The Neumann gap of a polyomino of 21 squares

· · A B C D · ·
· · E F G H · ·
I J K L M N O ·
P · Q · · R S T
· · · · · U · ·

With ∂ψ/∂n = 0 on the boundary of these 21 unit squares, the continuum −∇² has λ₁ = 0. Bound λ₂. Refine the bounds with high-order elements.

Bounds are rounded outwards (lower ones down, upper ones up). Widths come from the printed bounds.

Let m be the mean of ψ on a square. Over adjacent pairs, Σ(m − m′)² ≤ ∫|∇ψ|², and the variance within the squares is at most ∫|∇ψ|²/π². Adding the variances between and within them gives 1/λ₂ ≤ 1/a + 1/π², where a is the gap of the squares' graph Laplacian.

Dropping AE, BF, DH, EK, FL, HN and RS leaves a tree. Join every pair of squares by its path. By Cauchy–Schwarz, 21/a is at most the largest total length of the paths through one link.

link | smaller side | sizes | each side's summed distances to it | total length
GM | ABCDEFGH | 8, 13 | 12, 33 | 8×13 + 13×12 + 8×33 = 524
LM | IJKLPQ | 6, 15 | 12, 35 | 6×15 + 15×12 + 6×35 = 480
MN | NORSTU | 6, 15 | 9, 38 | 6×15 + 15×9 + 6×38 = 453
KL | IJKPQ | 5, 16 | 7, 50 | 5×16 + 16×7 + 5×50 = 442
CG | ABCD | 4, 17 | 4, 50 | 4×17 + 17×4 + 4×50 = 336
JK | IJP | 3, 18 | 3, 67 | 3×18 + 18×3 + 3×67 = 309
NO | OST | 3, 18 | 3, 56 | 3×18 + 18×3 + 3×56 = 276
IJ | IP | 2, 19 | 1, 85 | 2×19 + 19×1 + 2×85 = 227
OS | ST | 2, 19 | 1, 74 | 2×19 + 19×1 + 2×74 = 205
BC | AB | 2, 19 | 1, 68 | 2×19 + 19×1 + 2×68 = 193
NR | RU | 2, 19 | 1, 59 | 2×19 + 19×1 + 2×59 = 175
FG | EF | 2, 19 | 1, 55 | 2×19 + 19×1 + 2×55 = 167
IP | P | 1, 20 | 0, 104 | 20 + 104 = 124
ST | T | 1, 20 | 0, 93 | 20 + 93 = 113
AB | A | 1, 20 | 0, 87 | 20 + 87 = 107
RU | U | 1, 20 | 0, 78 | 20 + 78 = 98
EF | E | 1, 20 | 0, 74 | 20 + 74 = 94
KQ | Q | 1, 20 | 0, 72 | 20 + 72 = 92
CD | D | 1, 20 | 0, 70 | 20 + 70 = 90
GH | H | 1, 20 | 0, 57 | 20 + 57 = 77

So a ≥ 21/524 and λ₂ ≥ 0.0399. The full Laplacian has the diagonal (2, 3, 3, 2, 3, 4, 4, 3, 2, 2, 4, 3, 3, 4, 2, 1, 1, 3, 3, 1, 1). With 0.12 taken off it, the pivots are 1.88, 2.35, 2.45, 1.47, 2.20, 2.62, 2.72, 1.51, 1.88, 1.35, 2.48, 1.63, 1.15, 0.981, 0.860, −0.269, 2.22, 2.48, 1.64, 0.271, 0.0059. Only P's is negative, so a > 0.12 and λ₂ ≥ 0.118. From above, try a bilinear ψ with these corner values:

  ·   ·   4   3   0  −2  −3   ·   ·
  ·   ·   5   4   0  −3  −4   ·   ·
 20  18  10   5   0  −5  −9 −13   ·
 21  19  12   8   0  −8 −12 −14 −16
 22  22  10  11   · −14 −14 −15 −16
  ·   ·   ·   ·   · −15 −15   ·   ·

Summed from A to U, ∫|∇ψ|² = (12 + 76 + 40 + 12 + 124 + 124 + 106 + 120 + 30 + 352 + 160 + 276 + 276 + 150 + 82 + 34 + 40 + 136 + 28 + 16 + 6)/6 = 1100/3, ∫ψ² = (582 + 148 + 76 + 330 + 1354 + 244 + 196 + 1050 + 13704 + 8008 + 2836 + 516 + 516 + 2676 + 5224 + 15892 + 3796 + 5248 + 6820 + 8380 + 7572)/36 = 21292/9 and ∫ψ = 3/4. Without its mean, ψ gives λ₂ ≤ 0.155. On triangles of diameter h, Crouzeix–Raviart elements with Liu's correction, and conforming linear ones, give these lower and upper bounds:

h | edges | lower | upper | width/upper | time
1 | 141 | 0.127 | 0.157 | 19% | 10 ms
1/2 | 534 | 0.135 | 0.147 | 8.2% | 30 ms
1/4 | 2076 | 0.1387 | 0.1433 | 3.2% | 60 ms
1/8 | 8184 | 0.1401 | 0.1419 | 1.3% | 0.4 s (also bounding λ₃ to λ₆)

The finest mesh also proves λ₃ ≥ ρ = 0.306. For a normalized trial state u of energy Λ < ρ and a field σ with div σ = −Λu and σ·n = 0 on the walls, let η² = ∫|σ − ∇u|². Lehmann–Goerisch gives 1/λ₂ ≤ 1/Λ + ρη²/(Λ²(ρ − Λ)).

degree | triangles | η² | lower | upper Λ | width/upper | time
2 | 84 | 0.00343 | 0.1371 | 0.14337 | 4.4% | 30 ms
3 | 276, graded | 4.51×10⁻⁵ | 0.140916 | 0.14100054 | 0.060% | 50 ms
4 | 468, graded | 1.24×10⁻⁶ | 0.1409666 | 0.14096893 | 0.0017% | 0.1 s